Ground-space overlaps and the gap of a 4-state chain with a matrix-product ground state

On an infinite chain with the states |0⟩, |1⟩, |2⟩, |3⟩, Ω has amplitudes ⋯A(s₁)A(s₂)⋯, where
A(0) = [[2,2], [0,1]]
A(1) = [[2,2], [−1,0]]
A(2) = [[1,1], [0,1]]
A(3) = [[2,0], [0,0]]
In H = Σhᵢ, each h projects 2 adjacent sites on the kernel of their density matrix in Ω. Bound the bulk gap Δ.

All bounds are rounded outwards (lower ones down, upper ones up). Percentages come from the printed bounds.

The entries of A(s₁)A(s₂) give the 2-site states that occur in Ω:
(1,1): 4|00⟩ + 2|01⟩ + 2|02⟩ + 4|03⟩ + 4|10⟩ + 2|11⟩ + 2|12⟩ + 4|13⟩ + 2|20⟩ + |21⟩ + |22⟩ + 2|23⟩ + 4|30⟩ + 4|31⟩ + 2|32⟩ + 4|33⟩
(1,2): 6|00⟩ + 4|01⟩ + 4|02⟩ + 6|10⟩ + 4|11⟩ + 4|12⟩ + 3|20⟩ + 2|21⟩ + 2|22⟩ + 4|30⟩ + 4|31⟩ + 2|32⟩
(2,1): −|01⟩ − 2|10⟩ − 2|11⟩ − |12⟩ − 2|13⟩ − |21⟩
(2,2): |00⟩ + |02⟩ − 2|10⟩ − 2|11⟩ − |12⟩ + |20⟩ + |22⟩
They span 4 of 16 dimensions. Products of length 1 span all 2×2 matrices and 2 sites have exactly 4 zero-energy states. So on any longer stretch those differ only by their end indices, and Ω is the infinite chain's only one.

Lower bounds. Let εₘ be the least nonzero level of m consecutive terms with open ends. Terms more than 1 apart commute, so their products are ≥ 0, and ‖h‖ ≤ 1. Squaring the block and adding its translates, as Knabe did, then gives Δ ≥ (mεₘ − 1)/(m − 1), which no length below makes positive. A semidefinite program also finds a γ for which H² − γH splits into positive m-term pieces and positive distant products, so Δ ≥ γ.
m | largest matrix | εₘ ≥ | unknowns in the program | γ | seconds
2 | 64 | 0.2683 | 78 | fails (≈ −0.040) | 0.04
3 | 256 | 0.1979 | 1830 | 0.0907 | 5
4 | 1024 | 0.1661 | – | not run | 1

The transfer map E(X) = ΣA(s)XA(s)ᵀ is [[13,9,9,9], [−2,3,−2,3], [−2,−2,3,3], [1,0,0,2]] on X₁₁,X₁₂,X₂₁,X₂₂. From (x − 5)(x − 11)(x² − 5x + 13) = 0 its top eigenvalue is λ = 11, with left eigenvector L = [[10,9], [9,16]] and right R = [[18,−3], [−3,2]]. The next in modulus is 5, so the correlation length is 1.27.

Inner products of n-site ground states are entries of Eⁿ:
E²: [[142,126,126,189], [−25,−5,−30,−9], [−25,−30,−5,−9], [15,9,9,13]]
E³: [[1531,1404,1404,2412], [−264,−180,−305,−348], [−264,−305,−180,−348], [172,144,144,215]]
E⁴: [[16699,15183,15183,27027], [−2810,−2306,−2931,−4527], [−2810,−2931,−2306,−4527], [1875,1692,1692,2842]]
They fix δ = ‖G_XY G_YZ − G_XYZ‖, where G projects on the zero-energy states of adjacent stretches X, Y, Z. Following Fannes, Nachtergaele and Werner, cover the chain by blocks XY of m terms, s = |X| = |Z| sites apart. Each is at least εₘ(1 − G), and those projectors add up to an operator with gap at least 1 − 2δ. Averaging over the s placements gives Δ ≥ (s/m)εₘ(1 − 2δ):
2+1+2 sites: δ ≤ 0.698, no bound
2+2+2 sites: δ ≤ 0.394, Δ ≥ (2/3)·0.1979·0.212 ≥ 0.0279
3+2+3 sites: δ ≤ 0.4, Δ ≥ (3/4)·0.1661·0.2 ≥ 0.0249
Nachtergaele's martingale method instead sorts an excitation by the leftmost site Z at which it leaves the ground space. If YZ has n sites and m terms, X is infinite and δ√n < 1, then Δ ≥ εₘ(1 − δ√n)²/m:
∞+2+1 sites: δ ≤ 0.39, δ√3 ≤ 0.676, Δ ≥ 0.2683·0.324²/2 ≥ 0.0140
∞+3+1 sites: δ ≤ 0.186, δ√4 ≤ 0.372, Δ ≥ 0.1979·0.628²/3 ≥ 0.0260
∞+4+1 sites: δ ≤ 0.0801, δ√5 ≤ 0.18, Δ ≥ 0.1661·0.82²/4 ≥ 0.0279

One site has density matrix [[556,320,285,546], [320,308,175,276], [285,175,154,246], [546,276,246,720]]/1738. A single mode Σₓe^(ikx)(Oₓ − ⟨O⟩)Ω is orthogonal to Ω, so Δ is at most its energy f/S, where f and S are the Fourier sums over all x of ⟨O₀†HOₓ⟩ and of the connected Cₓ = ⟨O₀†Oₓ⟩. Cₓ and S come from unrounded values. The 9 best distinct bounds from the |s⟩⟨t|, with k the best multiple of π/2 or π/3 for each O:
O | ⟨O⟩ | C₀, C₁, C₂ | f | k | S | Δ ≤
|0⟩⟨3| | 273/869 | 0.316, 0.0268, 0.00961 | 0.454 − 0.0505 cos k | 0 | 0.395 | 1.03
|1⟩⟨0| | 160/869 | 0.286, −0.00220, 0.00116 | 0.3052 − 0.1288 cos k | 0 | 0.2930 | 0.603
|1⟩⟨1| | 14/79 | 910/6241, −0.00421, 0.000968 | 0.168 − 0.0245 cos k | 0 | 0.142 | 1.02
|1⟩⟨2| | 0.101 | 0.0785, −0.000357, 0.000827 | 0.09084 − 0.02927 cos k | 0 | 0.08184 | 0.753
|1⟩⟨3| | 138/869 | 0.389, 0.0438, 0.0134 | 0.3419 − 0.1387 cos k | 0 | 0.5259 | 0.387
|3⟩⟨0| | 273/869 | 0.221, 0.0268, 0.00961 | 0.230 − 0.00756 cos k | 0 | 0.301 | 0.740
|3⟩⟨1| | 138/869 | 0.152, 0.0438, 0.0134 | 0.1753 + 0.04288 cos k | 0 | 0.2889 | 0.756
|3⟩⟨2| | 123/869 | 0.0686, 0.0113, 0.00325 | 0.07414 + 0.005109 cos k | 0 | 0.1011 | 0.784
|3⟩⟨3| | 360/869 | 0.243, −0.0210, 0.00641 | 0.2358 − 0.07418 cos k | 0 | 0.2273 | 0.712
Optimizing a plane wave of one tensor that replaces the A's on 1, 2, 3, 4 sites (12, 48, 192, 768 parameters, 3 s) gives Δ ≤ 0.113, 0.107, 0.107, 0.107 at k = 0.

So 0.0907 ≤ Δ ≤ 0.107, a width of 15% of the upper bound. Overlapping blocks reach 26% of the upper bound, and the martingale method 26%.